Replacing the long-range repulsion in a C₁₂H₁₂ hydrocarbon with one hexagon by a short-range lower bound

The molecule is C₁₂H₁₂, with the SMILES C=CC(=C)C1=CC(=C)C(=C)C=C1. Its 12 carbons, numbered in that order, have one π orbital each, and the 12 bonds are 1–2–3–4, 5–6–7–8, 9–10, 11–12, 3–5, 5–12, 7–9 and 9–11. The Hamiltonian is H = −Σ tᵢⱼhᵢⱼ + U Σ nᵢ↑nᵢ↓ + Σ Vᵢⱼ(nᵢ − 1)(nⱼ − 1), where hᵢⱼ = Σσ (c†ᵢσ cⱼσ + h.c.) hops along a bond. The hopping tᵢⱼ is 2.2 eV on 2–3, 3–5, 5–12, 6–7, 7–9 and 9–11, and 2.6 eV on the other bonds, with U = 11.26 eV. The geometry is idealized as flat, with bonds of 1.4 Å, regular rings, radial bonds from the rings and 120° angles in the chains; 1–2–3–5 and 2–3–5–6 are trans. The last sum has each pair of atoms once. At r Å apart, Vᵢⱼ is Ohno's form U/√(1 + (Ur/14.4)²) rounded to 0.01 eV, which at the shortest distances gives 7.59 eV at 1.40 Å, 5.25 eV at 2.425 Å and 4.68 eV at 2.80 Å.

E₀ is the lowest energy of this finite Pariser–Parr–Pople model with 12 π electrons. How much of the repulsion can a short-range model keep, while staying below it as an operator?

Bounds are rounded outwards (lower ones down, upper ones up), and the uniform repulsion W is rounded down. Errors come from the printed numbers.

Up to one-body terms the repulsion is ½Σᵢⱼ Vᵢⱼnᵢnⱼ, with Vᵢᵢ = U. Some of its rows are:
atom 1: 11.26, 7.59, 5.25, 4.68, 3.67, 2.87, 2.31, 1.95, 2.20, 1.82, 2.51, 3.28
atom 2: 7.59, 11.26, 7.59, 5.25, 5.25, 3.67, 2.87, 2.31, 2.77, 2.20, 3.28, 4.68
atom 3: 5.25, 7.59, 11.26, 7.59, 7.59, 5.25, 3.67, 2.87, 3.28, 2.51, 3.67, 5.25
atom 4: 4.68, 5.25, 7.59, 11.26, 5.25, 4.68, 3.28, 2.77, 2.77, 2.20, 2.87, 3.67
atom 5: 3.67, 5.25, 7.59, 5.25, 11.26, 7.59, 5.25, 3.67, 4.68, 3.28, 5.25, 7.59
atom 6: 2.87, 3.67, 5.25, 4.68, 7.59, 11.26, 7.59, 5.25, 5.25, 3.67, 4.68, 5.25

Put xᵢ = nᵢ − 1, so that Σxᵢ = 0; all eigenvalues below are on such neutral vectors. If V − W is positive semidefinite on them, dropping ½x·(V − W)x can only lower the energy. This is Onsager's argument, and it leaves the repulsion W and a one-body potential. The simpler model's ground state, tried in the full H, also gives an upper bound. A uniform on-site W can be as large as V's least eigenvalue, 1.637 eV, whose charge pattern is (0.06, −0.17, 0.34, −0.14, −0.47, 0.34, −0.39, 0.11, 0.38, −0.11, −0.27, 0.32). With W = 1.63 eV, the dropped term's mean in H's numerical ground state is spread over V's eigenvectors as follows.

eigenvalue v | ⟨x²⟩ along it | ½(v − 1.63)⟨x²⟩
1.637 | 0.7443 | 0.003
1.997 | 0.6291 | 0.115
2.732 | 0.6437 | 0.355
2.849 | 0.5992 | 0.365
4.066 | 0.5290 | 0.644
4.947 | 0.4934 | 0.818
5.395 | 0.2695 | 0.507
7.285 | 0.1604 | 0.454
10.802 | 0.1123 | 0.515
11.109 | 0.1244 | 0.590
20.982 | 0.0400 | 0.387

A small semidefinite program then chooses, for each of three ranges, a W that is positive semidefinite on neutral vectors and makes that mean nearly least, and V − W ⪰ 0 is checked exactly after rounding. The longest-ranged W is not shown. The table has each entry where some W isn't 0.

atom or pair | V | W on-site | W up to one bond
1 | 11.26 | 4.33 | 6.40
2 | 11.26 | 1.36 | 4.79
3 | 11.26 | 0.82 | 3.57
4 | 11.26 | 3.67 | 5.34
5 | 11.26 | 0.71 | 3.13
6 | 11.26 | 3.03 | 3.77
7 | 11.26 | 0.14 | 4.69
8 | 11.26 | 4.95 | 5.39
9 | 11.26 | 0.14 | 4.29
10 | 11.26 | 5.00 | 5.30
11 | 11.26 | 2.96 | 4.39
12 | 11.26 | 1.88 | 4.83
1–2 | 7.59 | 0 | 2.26
2–3 | 7.59 | 0 | 1.06
3–4 | 7.59 | 0 | 1.28
3–5 | 7.59 | 0 | 0.76
5–6 | 7.59 | 0 | 0.85
5–12 | 7.59 | 0 | 1.25
6–7 | 7.59 | 0 | 1.41
7–8 | 7.59 | 0 | 1.76
7–9 | 7.59 | 0 | 1.48
9–10 | 7.59 | 0 | 1.56
9–11 | 7.59 | 0 | 1.25
11–12 | 7.59 | 0 | 1.84

Each interacting model's energy is certified by Barta's inequality in Lieb's cone of spin-reflection-positive states, in about 14 s. The best determinant found, which breaks spin symmetry with |n↑ − n↓| up to 0.40, gives −24.483 eV, which is 1.897 eV above the last row's upper bound. Errors are measured from that bound, as shares of this correlation energy.

W | largest eigenvalue of V − W | dropped term's mean in H's state | Σ⟨nᵢ↑nᵢ↓⟩ in the simpler model | E₀ ≥ | E₀ ≤ | lower bound's error
none (Hartree) | 20.98 | 8.294 | 3.00 | −36.560 | −24.238 | 537%
uniform on-site | 19.35 | 4.753 | 2.65 | −31.958 | −25.355 | 294%
on-site | 18.78 | 3.340 | 2.43 | −30.254 | −25.714 | 204%
up to one bond | 13.57 | 1.499 | 2.31 | −28.009 | −26.227 | 86%
up to two bonds | 12.68 | 0.795 | 2.24 | −27.234 | −26.311 | 45%
all of V | 0.00 | 0.000 | 2.17 | −26.381 | −26.380 | –

Cutting V off in the fluctuations x, while keeping the one-body potential, isn't safe. Taking U alone or U and the bonds' Vᵢⱼ as W leaves least eigenvalues of −9.62 and −11.20 eV in V − W, and gives energies of about −15.260 and −34.458 eV, the first of which is above E₀.